Young-diagram inequalities for the SU(3) dimer–plaquette chain

For each n ∈ ℤ, the sites aₙ, bₙ, cₙ and dₙ have three states (colours), P swaps two sites, and

H = Σₙ [4 [P(aₙ, bₙ) + P(aₙ, cₙ) + P(bₙ, dₙ) + P(cₙ, dₙ)] + 3 P(bₙ, cₙ) − 4 P(dₙ, aₙ₊₁)].

Bound the ground-state energy per cell, e, in exact rationals.

Bounds and percentage ranges are rounded outwards (lower ends down, upper ends up). The gap and percentages come from the printed bounds.

Averaged over n, let x = ⟨P(aₙ, bₙ) + P(aₙ, cₙ) + P(bₙ, dₙ) + P(cₙ, dₙ)⟩/4, y = ⟨P(bₙ, cₙ)⟩ and z = ⟨P(dₙ, aₙ₊₁)⟩, so that e = 16x + 3y − 4z. A block here is two groups of sites, with one coupling inside each and one between them. The sum P(A) of all swaps in a group equals Σ(column − row) over the boxes of its Young diagram, which has at most three rows and is written by row lengths. The swaps across are P(A; B) = P(A ∪ B) − P(A) − P(B), and α⊗β → γ gives the diagrams of A, B and A ∪ B. A block's lowest level, averaged over its images under the lattice's symmetries, is a linear inequality on the means, and a linear program combines these.

Single bonds give x ≥ −1, y ≥ −1 and z ≤ 1, so e ≥ −16 − 3 − 4 = −23. Such blocks of three gain nothing in x, y and z alone.

Blocks of four sites:
- P(a₁, d₁; b₁, c₁) is least for [11]⊗[2] → [211], at −2 + 1 − 1 = −2, tied with [2]⊗[11] → [211] and [2]⊗[2] → [22], so x ≥ −1/2 (the last optimum had −1).
Then e = 16x + 3y − 4z ≥ −8 − 3 − 4 = −15. An optimal point is x = −1/2, y = −1, z = 1. Such blocks of five or six gain nothing in x, y and z alone.

All two-group blocks of up to six among seven consecutive sites (ordered a₁, b₁, c₁, d₁, a₂, …), with 11 unknowns, stay at −15.

From above, take products of antisymmetrized blocks. A swap is −1 inside one, and between blocks its mean is the chance of equal colours. Periods of 1, 2 and 3 cells were searched.
- Single sites, repeated every cell: give colour 1 to a₁, d₁, colour 2 to b₁ and colour 3 to c₁. Then x = 0, y = 0 and z = 1, so e ≤ −4.
- Pairs, repeated every two cells: antisymmetrize a₁b₁ in colours {1, 2}, c₁d₁ in colours {1, 3}, a₂b₂ in colours {1, 3} and c₂d₂ in colours {1, 2}. Then x = (−4×1 + 4×1/4)/8 = −3/8, y = 1/4 and z = 1/2, so e ≤ −29/4 = −7.25.
- Up to three sites, repeated every two cells: antisymmetrize a₁b₁c₁ in a singlet and b₂c₂d₂ in a singlet; give colour 1 to d₁, a₂. Then x = (−4×1 + 4×1/3)/8 = −1/3, y = −1 and z = (1 + 1/3)/2 = 2/3, so e ≤ −11.

Numerically, weighted clusters of 9 sites certify e ≥ −13.940 (0.7 s for the best cluster tried), and a matrix-product state of bond dimension 32 certifies e ≤ −13.765 (2 s). The gap between the rational bounds −15 and −11 is 4.00, about 21% of the best upper bound's depth below the infinite-temperature energy of 5. By the numerical bounds, the rational lower bound's own error is 26 to 31% of that gap.

The matrix-product state has x = −0.4808, y = −1.0000 and z = 0.7682 (uncertified). Its excess over −15 is the sum of each inequality's slack times its multiplier:

inequality | slack | multiplier | product
x ≥ −1/2 | 0.0192 | 16 | 0.3072
y ≥ −1 | 0.0000 | 3 | 0.0000
z ≤ 1 | 0.2318 | 4 | 0.9272

These products, from the rounded means, add up to 1.2344.